Temple's bound as a function of the coupling for a hindered plane rotor

(a) A plane rotor has H = −d²/dθ² + V with V = gP and P = cos θ + 2 cos 3θ, on 2π-periodic functions and in units of its rotational constant. E₀ is its lowest energy among states odd in θ. Enclose E₀ by explicit functions of a small g ≥ 0.
(b) As in (a), with P = (1/2) cos θ + (1/2) cos 3θ.

Bounds are rounded outwards (lower ones down, upper ones up). Percentage gaps come from the rounded numbers as printed.

(a) Writing ψ = f(θ) sin θ turns H into −∇² + V on f, where ∇²f = f″ + 2f′ cot θ, with weight sin²θ, and V gains the constant 1. Put c = cos θ ∈ [−1, 1].

At g = 0, φ = 1 has energy 1 and the next level is 4. As
  P + 3 = 8c³ − 5c + 3 = (c + 1)[8(c − 1/2)² + 1] ≥ 0
the next level stays at or above 4 − 3g. Averaging over the normalized measure, ⟨cⁿ⁺²⟩/⟨cⁿ⟩ = (n + 1)/(n + 4) and odd moments vanish, so ⟨c²⟩ = 1/4, ⟨c⁴⟩ = 1/8, ⟨c⁶⟩ = 5/64, ⟨c⁸⟩ = 7/128, ⟨c¹⁰⟩ = 21/512 and ⟨c¹²⟩ = 33/1024. Then
  ⟨P⟩ = ⟨8c³ − 5c⟩ = 0
  ⟨P²⟩ = ⟨64c⁶ − 80c⁴ + 25c²⟩ = 5 − 10 + 25/4 = 5/4
so for g < 1, Temple's inequality puts E₀ between η = 1 and η − (5/4)g²/(3 − 3g).

The state f = (1 + gh)φ with h = 3c/5 − 8c³/15 has ⟨h⟩ = 0 and cancels the first order, leaving (H − η)f = g²Rφ with R = Ph = −64c⁶/15 + 112c⁴/15 − 3c². Here
  ⟨h²⟩ = ⟨64c⁶/225 − 16c⁴/25 + 9c²/25⟩ = 1/45 − 2/25 + 9/100 = 29/900
  ⟨R⟩ = ⟨−64c⁶/15 + 112c⁴/15 − 3c²⟩ = −1/3 + 14/15 − 3/4 = −3/20
  ⟨hR⟩ = ⟨512c⁹/225 − 1472c⁷/225 + 152c⁵/25 − 9c³/5⟩ = 0
  ⟨R²⟩ = ⟨4096c¹²/225 − 14336c¹⁰/225 + 18304c⁸/225 − 224c⁶/5 + 9c⁴⟩ = 44/75 − 196/75 + 1001/225 − 7/2 + 9/8 = 17/360
So the squared norm is N = 1 + 29g²/900, and the form of H − η is q = −3g²/20. With Δ = 3 − 3g, Temple's inequality reads (Δq − g⁴⟨R²⟩)/(ΔN − q) ≤ E₀ − η ≤ q/N while ΔN > q, that is
  (−9g²/20 + 9g³/20 − 17g⁴/360)/(3 − 3g + 37g²/150 − 29g³/300) ≤ E₀ − η ≤ (−3g²/20)/(1 + 29g²/900)
Both sides start with the second-order term −3g²/20.

At three couplings, the last bounds on E₀ and their gap as a share of the second-order term are
g | lower | upper | numerical (uncertified) | size of that term | gap
1/10 | 0.99849956 | 0.99850049 | 0.99850037 | 0.00150 | 0.062%
1/4 | 0.990601 | 0.990644 | 0.990639 | 0.00938 | 0.46%
1/2 | 0.96179 | 0.96280 | 0.96273 | 0.0375 | 2.7%

(b) At g = 0, φ = 1 has energy 1 and the next level is 4. As
  P + 1 = 2c³ − c + 1 = (c + 1)[(c − 1)² + c²] ≥ 0
the next level stays at or above 4 − g. Averaging over the normalized measure, ⟨cⁿ⁺²⟩/⟨cⁿ⟩ = (n + 1)/(n + 4) and odd moments vanish, so ⟨c²⟩ = 1/4, ⟨c⁴⟩ = 1/8, ⟨c⁶⟩ = 5/64, ⟨c⁸⟩ = 7/128, ⟨c¹⁰⟩ = 21/512 and ⟨c¹²⟩ = 33/1024. Then
  ⟨P⟩ = ⟨2c³ − c⟩ = 0
  ⟨P²⟩ = ⟨4c⁶ − 4c⁴ + c²⟩ = 5/16 − 1/2 + 1/4 = 1/16
so for g < 3, Temple's inequality puts E₀ between η = 1 and η − (1/16)g²/(3 − g).

The state f = (1 + gh)φ with h = c/15 − 2c³/15 has ⟨h⟩ = 0 and cancels the first order, leaving (H − η)f = g²Rφ with R = Ph = −4c⁶/15 + 4c⁴/15 − c²/15. Here
  ⟨h²⟩ = ⟨4c⁶/225 − 4c⁴/225 + c²/225⟩ = 1/720 − 1/450 + 1/900 = 1/3600
  ⟨R⟩ = ⟨−4c⁶/15 + 4c⁴/15 − c²/15⟩ = −1/48 + 1/30 − 1/60 = −1/240
  ⟨hR⟩ = ⟨8c⁹/225 − 4c⁷/75 + 2c⁵/75 − c³/225⟩ = 0
  ⟨R²⟩ = ⟨16c¹²/225 − 32c¹⁰/225 + 8c⁸/75 − 8c⁶/225 + c⁴/225⟩ = 11/4800 − 7/1200 + 7/1200 − 1/360 + 1/1800 = 1/14400
So the squared norm is N = 1 + g²/3600, and the form of H − η is q = −g²/240. With Δ = 3 − g, Temple's inequality reads (Δq − g⁴⟨R²⟩)/(ΔN − q) ≤ E₀ − η ≤ q/N while ΔN > q, that is
  (−g²/80 + g³/240 − g⁴/14400)/(3 − g + g²/200 − g³/3600) ≤ E₀ − η ≤ (−g²/240)/(1 + g²/3600)
Both sides start with the second-order term −g²/240.

At three couplings, the last bounds on E₀ and their gap as a share of the second-order term are
g | lower | upper | numerical (uncertified) | size of that term | gap
1/3 | 0.99953681 | 0.99953706 | 0.99953701 | 0.000463 | 0.054%
2/3 | 0.9981439 | 0.9981484 | 0.9981477 | 0.00185 | 0.24%
3/2 | 0.990456 | 0.990631 | 0.990614 | 0.00938 | 1.9%